The order of the low levels of BeH₂⁴⁺ (isosceles triangle with apex angle 45°, R = 1.25 bohr)

Two electrons move in the continuum around fixed nuclei: H(1) and H(2) are each a distance R from Be, at an angle of 45°, where R = 1.25. In atomic units Ĥ = h₁ + h₂ + 1/r₁₂, with h = −∇²/2 − 1/r_H(1) − 4/r_Be − 1/r_H(2). Energies omit the nuclear repulsion, 1/0.957 + 2·4/1.25 ≈ 7.445. The point group is C2v, with H(1) at (0, 0.48, −0.77), Be at (0, 0, 0.38) and H(2) at (0, −0.48, −0.77). Levels are numbered 1¹A₁, 2¹A₁, … in each sector. How much of their order can be proved?

Bounds are rounded outwards (lower ones down, upper ones up). Gaps come from the printed numbers.

The states of h below −0.85 are counted by the eigenvalues above 1 of its Birman–Schwinger kernel. Expanding that in 1950 Sturmians, with a bound on the rest, shows that eigenvalue number 31 is at most 0.956, so there are only 30: 13×a₁ + 7×b₂ + 7×b₁ + 3×a₂. Gaussian orbitals |i⟩ approximate those, and 7×a₁ + 4×b₂ + 3×b₁ + a₂ more allow for correlation. Bounds on their residuals prove h ≥ Σ eᵢ|i⟩⟨i| − 0.85(1 − P), where P projects on all 45. These are the main ones used below, with their radius about the centre of charge, their mean inverse distance from each kind of centre (which shows where they sit) and their e:

orbital | √⟨r²⟩ | ⟨1/r_H(1)⟩ | ⟨1/r_Be⟩ | e
1a₁ | 0.567 | 0.82 | 3.99 | −9.617
2a₁ | 1.04 | 1.42 | 1.09 | −4.452
1b₂ | 1.20 | 0.89 | 1.05 | −3.528
1b₁ | 1.22 | 0.74 | 1.08 | −3.368
3a₁ | 1.6 | 0.53 | 1.08 | −3.014
4a₁ | 1.8 | 0.81 | 0.78 | −2.221
2b₂ | 1.7 | 0.82 | 0.72 | −2.170
2b₁ | 1.9 | 0.64 | 0.64 | −1.985
5a₁ | 2.3 | 0.60 | 0.56 | −1.933

Without repulsion a configuration has its bare energy, the sum of its e. A state with an electron outside P is only known to lie above −9.617 − 0.85 = −10.467, a ceiling on every bound from these orbitals. Bazley's projection restores part of the repulsion: by Cauchy–Schwarz, 1/r₁₂ is at least the operator that is (Q r₁₂ Q)⁻¹ on a set Q of configurations and 0 elsewhere, so that replacement lowers every level. Here Q holds all 2025 products, and the true Ĥ in the same space gives upper bounds (18 s). Each gap is relative to the level's distance below the one-electron ion at −9.614.

level | leading configuration (uncertified) | its bare energy | lower | upper | gap
1¹A₁ | (1a₁)² 98% | −9.617 − 9.617 = −19.234 | −17.056 | −16.889 | 2.3%
1³A₁ | 1a₁ 2a₁ 98% | −9.617 − 4.452 = −14.069 | −13.206 | −13.193 | 0.36%
2¹A₁ | 1a₁ 2a₁ 96% | −9.617 − 4.452 = −14.069 | −13.080 | −13.038 | 1.2%
1³B₂ | 1a₁ 1b₂ 97% | −9.617 − 3.528 = −13.145 | −12.256 | −12.244 | 0.46%
1¹B₂ | 1a₁ 1b₂ 94% | −9.617 − 3.528 = −13.145 | −12.180 | −12.155 | 0.98%
1³B₁ | 1a₁ 1b₁ 96% | −9.617 − 3.368 = −12.985 | −12.085 | −12.070 | 0.61%
1¹B₁ | 1a₁ 1b₁ 93% | −9.617 − 3.368 = −12.985 | −12.003 | −11.973 | 1.3%
2³A₁ | 1a₁ 3a₁ 96% | −9.617 − 3.014 = −12.631 | −11.827 | −11.816 | 0.50%
3¹A₁ | 1a₁ 3a₁ 92% | −9.617 − 3.014 = −12.631 | −11.728 | −11.698 | 1.4%
3³A₁ | 1a₁ 4a₁ 86% | −9.617 − 2.221 = −11.838 | −11.212 | −11.195 | 1.1%
4¹A₁ | 1a₁ 4a₁ 86% | −9.617 − 2.221 = −11.838 | −11.162 | −11.129 | 2.2%
2³B₂ | 1a₁ 2b₂ 94% | −9.617 − 2.170 = −11.787 | −11.146 | −11.127 | 1.3%
2¹B₂ | 1a₁ 2b₂ 91% | −9.617 − 2.170 = −11.787 | −11.126 | −11.102 | 1.6%
4³A₁ | 1a₁ 5a₁ 88% | −9.617 − 1.933 = −11.550 | −11.048 | −11.034 | 0.99%
5¹A₁ | 1a₁ 5a₁ 90% | −9.617 − 1.933 = −11.550 | −11.037 | −11.019 | 1.3%
2³B₁ | 1a₁ 2b₁ 93% | −9.617 − 1.985 = −11.602 | −11.030 | −11.012 | 1.3%
2¹B₁ | 1a₁ 2b₁ 91% | −9.617 − 1.985 = −11.602 | −11.016 | −10.993 | 1.7%

The same calculation puts every other level at −10.921 or above, so exactly 9·1 + 8·3 = 33 states lie lower, counting each level's spin and spatial degeneracy. The proved order is 1¹A₁ < 1³A₁ < 2¹A₁ < 1³B₂ < 1¹B₂ < 1³B₁ < 1¹B₁ < 2³A₁ < 3¹A₁ < 3³A₁ < {4¹A₁, 2³B₂} < 2¹B₂ < {4³A₁, 5¹A₁, 2³B₁, 2¹B₁}, with chains of overlapping enclosures in braces. Within braces, 4³A₁ lies below 2³B₁ and 2¹B₁; 5¹A₁ lies below 2¹B₁. Repulsion puts 5¹A₁ below 2¹B₁, although 1a₁ 5a₁ starts 0.052 above 1a₁ 2b₁.

Separate Temple–Lehmann bounds with correlated Gaussians narrow 1¹A₁ to [−16.8981404, −16.8981191], 1³A₁ to [−13.1948893, −13.1948231] and 1³B₂ to [−12.245896, −12.245724].

Where one configuration makes up at least half of both a triplet and a singlet of the same symmetry, the best of these enclosures test Hund's rule. The means are those of the pure configuration in each spin:

configuration | levels | ⟨r₁₂⟩ | ⟨1/r₁₂⟩ | singlet − triplet | lower level
1a₁ 2a₁ | 1³A₁, 2¹A₁ | 1.28, 1.21 | 0.903, 1.09 | [0.1148231, 0.1568893] | triplet
1a₁ 1b₂ | 1³B₂, 1¹B₂ | 1.25, 1.18 | 0.949, 1.10 | [0.065724, 0.090896] | triplet
1a₁ 1b₁ | 1³B₁, 1¹B₁ | 1.24, 1.16 | 0.968, 1.13 | [0.067, 0.112] | triplet
1a₁ 3a₁ | 2³A₁, 3¹A₁ | 1.39, 1.34 | 0.860, 1.04 | [0.088, 0.129] | triplet
1a₁ 4a₁ | 3³A₁, 4¹A₁ | 1.82, 1.80 | 0.695, 0.782 | [0.033, 0.083] | triplet
1a₁ 2b₂ | 2³B₂, 2¹B₂ | 1.74, 1.73 | 0.690, 0.732 | [0.001, 0.044] | triplet
1a₁ 5a₁ | 4³A₁, 5¹A₁ | 2.30, 2.29 | 0.524, 0.552 | [−0.003, 0.029] | undecided
1a₁ 2b₁ | 2³B₁, 2¹B₁ | 1.94, 1.93 | 0.620, 0.648 | [−0.004, 0.037] | undecided